Electrons at fillings 2/9, 2/5 and 2/3 of a Landau level that is 90% n = 1 and 10% n = 0, between two metal gates

Spin-polarized electrons on the infinite plane are confined to a Landau level that is 90% n = 1 and 10% n = 0, with ν particles per flux quantum. Lengths are in magnetic lengths ℓ, and energies in e²/ℓ. Metal planes lie at distance 3 on both sides. The pair potential is v(r) = Σⱼ (−1)ʲ/√(r² + 36j²), summed over all integers j, with transform v̂(k) = 2π tanh(3k)/k. The level's form factor is F = 1 − (9/20)x, with x = k². We bound ε, the least interaction energy per particle less the uniform mean field, in this projected model.

Bounds are rounded outwards: lower ones and their terms down, and upper ones (the trial states' energies) up. Gaps and percentages come from the printed numbers.

The guiding centres Rⱼ have a structure factor s = ⟨|Σⱼ exp(ik·Rⱼ)|²⟩/N ≥ 0, averaged over angles and without the mean density's peak. Write x = k² and [f] = ∫s f exp(−x/2) dx. A particle has on average aₘ = 2ν − 2(−1)ᵐ + [Lₘ] ≥ 0 partners of relative angular momentum m, with Laguerre's Lₘ(x). The statistics make aₘ = 0 for even m. Pairs of holes can't be negative in number either, so aₘ ≥ 8 − 4/ν for odd m. With U = (1 − (9/20)x)² v̂/(4π), ε = ε₀ + [U]/2, where ε₀ = −½∫U exp(−x/2) dx = −0.33766, rounded down. Since s ≥ 0, any W ≤ U has [W] ≤ [U]. A certificate is a W whose moment the constraints bound from below. Interval arithmetic proves each inequality for all x > 0.

Those are the pair constraints. For three-fermion operators O, ⟨O†O + OO†⟩ ≥ 0 gives matrix conditions on the same unknowns. T2 is for a pair with odd m and a hole with angular momentum j about it, up to some m + j. Its diagonal is aₘ/4 + [ψ] ≥ 1, where ψ = 2(i!/(i + l)!) xˡ Lᵢ⁽ˡ⁾(x)² exp(−x/2), i = min(m, j) and l = |m − j|. T1 is for three particles, up to some total angular momentum, and starts with 3a₁ + a₃ ≥ 16 − 16/(3ν).

ν = 2/9.
W = 0.163L₀ + 0.058L₁ + 0.097L₂ + 0.018L₃ = 0.336 − 0.306x + 0.151x²/2 − 0.018x³/6 ≤ U

x | 0.5 | 1 | 1.9 | 4 | 7.7 | 10 | 15
U | 0.4127 | 0.1505 | 0.0076 | 0.1600 | 1.095 | 1.937 | 4.268
W | 0.2015 | 0.1025 | 0.0066 | 0.1280 | 1.087 | 1.826 | 2.609

So [W] = 0.368 − 0.672ν + 0.058a₁ + 0.018a₃, and ε ≥ −0.33766 + 0.10933 = −0.22833.

ν = 2/5. Use T2 for m = 1 and j = 2, with ψ = x(2 − x)² exp(−x/2). The optimum with pair constraints alone violates it, with a₁/4 + [ψ] = 0.706.
W = 0.102L₀ + 0.02575L₁ + 0.074L₂ + 0.007L₃ + 0.019ψ = 0.20875 − 0.19475x + 0.095x²/2 − 0.007x³/6 + 0.019ψ ≤ U

x | 0.5 | 1 | 2.5 | 4 | 7.7 | 10 | 15
U | 0.4127 | 0.1505 | 0.0049 | 0.1600 | 1.095 | 1.937 | 4.268
W | 0.1398 | 0.0719 | 0.0039 | 0.1562 | 1.094 | 1.927 | 4.064

So [W] ≥ 0.15716 + 0.019(a₁/4 + [ψ] − 1) + 0.007(3a₁ + a₃ − 8/3), and ε ≥ −0.33766 + 0.07858 = −0.25908.

ν = 2/3. Use T2 for m = 1 and j = 2, with ψ = x(2 − x)² exp(−x/2). The optimum with pair constraints alone violates it, with a₁/4 + [ψ] = 0.884.
W = 0.1038L₀ + 0.027975L₁ + 0.072L₂ + 0.0057L₃ + 0.0243ψ = 0.209475 − 0.189075x + 0.0891x²/2 − 0.0057x³/6 + 0.0243ψ ≤ U

x | 0.5 | 1 | 2.4 | 4 | 5.7 | 12.5
U | 0.4127 | 0.1505 | 0.0021 | 0.1600 | 0.5129 | 3.025
W | 0.1472 | 0.0787 | 0.0020 | 0.1578 | 0.5129 | 3.016

So [W] = 0.08445 + 0.0081(a₁ − 2) + 0.0011(a₃ − 2) + 0.0243(a₁/4 + [ψ] − 1) + 0.0046(3a₁ + a₃ − 8), and ε ≥ −0.33766 + 0.04222 = −0.29544.

Upper bounds come from Hartree–Fock states. Uniform occupation gives νε₀, and each density wave adds its direct energy less its exchange. Laughlin's 1/p state has aₘ = 0 for m < p, so its energy is at most the largest that the constraints then allow.

State | ν = 2/9 | ν = 2/5 | ν = 2/3
uniform occupation | −0.0750 | −0.1350 | −0.2251
stripes | −0.1687 (period 5) | −0.2192 (period 4.7) | −0.2704 (period 4.7)
triangular Wigner crystal | −0.1967 | −0.2265 | −0.2779 (of holes)
triangular crystal of 2-particle bubbles | −0.1423 | −0.2228 | −0.2699 (of holes)
Laughlin fluid | 0.0183 (1/3 with quasiholes) | – | –
triangular crystal of 3-particle bubbles | – | −0.1997 | −0.2514 (of holes)
domains of Laughlin's 1/3 and 2/3 | – | −0.1133 | −0.2430

Optimized lower bounds follow, first from the pair constraints up to a given m, and last with one group of them left out.

Constraints | ν = 2/9 | ν = 2/5 | ν = 2/3 | Time
s ≥ 0 alone | −0.3377 | −0.3377 | −0.3377 | –
m ≤ 1 | −0.3377 | −0.3377 | −0.3377 | 0.03 s
m ≤ 3 | −0.2269 | −0.2670 | −0.2972 | 0.04 s
m ≤ 5 | −0.2183 | −0.2654 | −0.2972 | 0.04 s
m ≤ 7 | −0.2177 | −0.2654 | −0.2972 | 0.06 s
m ≤ 11 | −0.2174 | −0.2638 | −0.2964 | 0.07 s
m ≤ 15 | −0.2172 | −0.2634 | −0.2960 | 0.1 s
m ≤ 19 | −0.2170 | −0.2634 | −0.2960 | 0.1 s
pairs and T1 to 15 | −0.2170 | −0.2568 | −0.2960 | 0.2 s
pairs and T2 to 4 | −0.2170 | −0.2608 | −0.2944 | 0.1 s
pairs and T2 to 10 | −0.2161 | −0.2512 | −0.2895 | 0.5 s
pairs and T1 to 15 and T2 to 16 | −0.2133 | −0.2490 | −0.2884 | 1.3 s
m ≤ 19 without the statistics' zeros | −0.2173 | −0.2664 | −0.2969 | –
m ≤ 19 without aₘ ≥ 0 | −0.2414 | −0.2634 | −0.2960 | –
m ≤ 19 without hole pairs | – | – | −0.2964 | –

With gaps relative to the best trial state's gain over uniform occupation:
At ν = 2/9, −0.2133 ≤ ε ≤ −0.1967 (14%); T1 and T2 close 18% of the gap that pairs leave.
At ν = 2/5, −0.2490 ≤ ε ≤ −0.2265 (25%); T1 and T2 close 39% of the gap that pairs leave.
At ν = 2/3, −0.2884 ≤ ε ≤ −0.2779 (20%); T1 and T2 close 42% of the gap that pairs leave.

The first amplitudes at the relaxations' optima are uncertified, and 0 means under 0.0005.

m | 1 | 3 | 5 | 7
pseudopotential Vₘ | 0.244 | 0.131 | 0.0656 | 0.0395
ν = 2/9: aₘ with pair constraints | 0 | 0 | 0 | 3.39
with T1 and T2 | 0 | 0 | 1.14 | 0.94
in the best trial state | 0.03 | 0.31 | 1.03 | 1.64
ν = 2/5: aₘ with pair constraints | 0.64 | 0.01 | 5.19 | 1.59
with T1 and T2 | 0.45 | 1.58 | 2.62 | 1.59
in the best trial state | 0.59 | 2.01 | 2.12 | 1.28
ν = 2/3: aₘ with pair constraints | 2.06 | 2.00 | 4.55 | 2.60
with T1 and T2 | 2.02 | 2.66 | 3.24 | 2.71
in the best trial state | 2.14 | 2.70 | 3.04 | 2.76